A particle in a wavy disc with the harmonics 1 and 2

A hard wall follows (1.5ρ cos t, ρ sin t), with ρ = 1 + 0.3 cos t + 0.15 cos 2t. Bound the lowest eigenvalue λ of the continuum −∇² inside.

Bounds, including those on the sums u and v, are rounded outwards (lower ones down, upper ones up). Percentages come from the printed bounds.

The area is 1.584375π, so Faber–Krahn gives λ ≥ 3.650. In polar coordinates, these two sums solve −∇²ψ = k²ψ exactly, for k = 2.02 and 2.13:

u = J₀(2.02r) + 0.74 J₁(2.02r) cos θ + 1.2 J₂(2.02r) cos 2θ + 0.46 J₃(2.02r) cos 3θ
v = J₀(2.13r) + 0.76 J₁(2.13r) cos θ + 1.2 J₂(2.13r) cos 2θ + 0.37 J₃(2.13r) cos 3θ

Along the part of the wall that symmetry doesn't repeat, with each term rounded to four decimals and left out if that gives zero:

t | r, θ | u on the wall | v on the wall
0° | 2.175, 0.0° | −0.3436 − 0.1486 + 0.3026 + 0.1980 = 0.0084 | −0.2876 − 0.2008 + 0.2082 + 0.1532 = −0.1270
15° | 2.090, 10.1° | −0.3736 − 0.1062 + 0.3428 + 0.1724 = 0.0354 | −0.3316 − 0.1627 + 0.2633 + 0.1365 = −0.0945
30° | 1.858, 21.1° | −0.4015 + 0.0221 + 0.3726 + 0.0860 = 0.0792 | −0.3996 − 0.0353 + 0.3334 + 0.0715 = −0.0300
45° | 1.545, 33.7° | −0.2984 + 0.1802 + 0.2242 − 0.0292 = 0.0768 | −0.3423 + 0.1418 + 0.2209 − 0.0254 = −0.0050
60° | 1.232, 49.1° | −0.0423 + 0.2423 − 0.0762 − 0.0830 = 0.0408 | −0.1077 + 0.2310 − 0.0791 − 0.0746 = −0.0304
75° | 0.987, 68.1° | 0.2279 + 0.1593 − 0.3043 − 0.0536 = 0.0293 | 0.1658 + 0.1610 − 0.3248 − 0.0491 = −0.0471
90° | 0.850, 90.0° | 0.3882 − 0.3431 = 0.0451 | 0.3339 − 0.3704 = −0.0365
105° | 0.825, 111.9° | 0.4173 − 0.1588 − 0.2369 + 0.0339 = 0.0555 | 0.3649 − 0.1645 − 0.2562 + 0.0313 = −0.0245
120° | 0.888, 130.9° | 0.3438 − 0.2817 − 0.0522 + 0.0379 = 0.0478 | 0.2870 − 0.2892 − 0.0562 + 0.0349 = −0.0235
135° | 1.004, 146.3° | 0.2073 − 0.3539 + 0.1658 + 0.0118 = 0.0310 | 0.1444 − 0.3566 + 0.1767 + 0.0108 = −0.0247
150° | 1.135, 158.9° | 0.0598 − 0.3738 + 0.3672 − 0.0371 = 0.0161 | −0.0063 − 0.3664 + 0.3861 − 0.0336 = −0.0202
165° | 1.237, 169.9° | −0.0473 − 0.3625 + 0.5018 − 0.0858 = 0.0062 | −0.1126 − 0.3451 + 0.5210 − 0.0771 = −0.0138
180° | 1.275, 180.0° | −0.0852 − 0.3534 + 0.5472 − 0.1061 = 0.0025 | −0.1494 − 0.3319 + 0.5652 − 0.0951 = −0.0112

A fine grid with a bound on the second derivative proves u ≥ 0.0024 and v ≤ −0.0044 on the whole wall. As v(0) = 1, a nodal domain of v lies inside, so λ ≤ 2.13² = 4.5369. If u were negative somewhere inside, that nodal domain would have the level 2.02², and so by Faber–Krahn an area of at least 1.417π. For r ≤ 0.45, |Jₘ(x)| ≤ (x/2)ᵐ/m! gives u ≥ J₀(0.909) − 0.468 > 0. The remaining area 1.381875π is too small. So u is positive, and by Barta λ ≥ 2.02² = 4.0804. Linear programs for the coefficients, which must leave a margin for the gaps in the grid, give:

highest order | lower | upper | gap/upper | time
0 | 1.22 | none found | – | 0.2 s
1 | 1.82 | 8.12 | 78% | 0.4 s
2 | 3.81 | 4.82 | 21% | 0.4 s
4 | 4.304 | 4.389 | 1.9% | 0.7 s
7 | 4.332 | 4.346 | 0.32% | 1.0 s
11 | 4.3371 | 4.3416 | 0.10% | 1.5 s
17 | 4.3374 | 4.3413 | 0.090% | 2.0 s

The best lower bound, 4.3374, beats Faber–Krahn by 19%.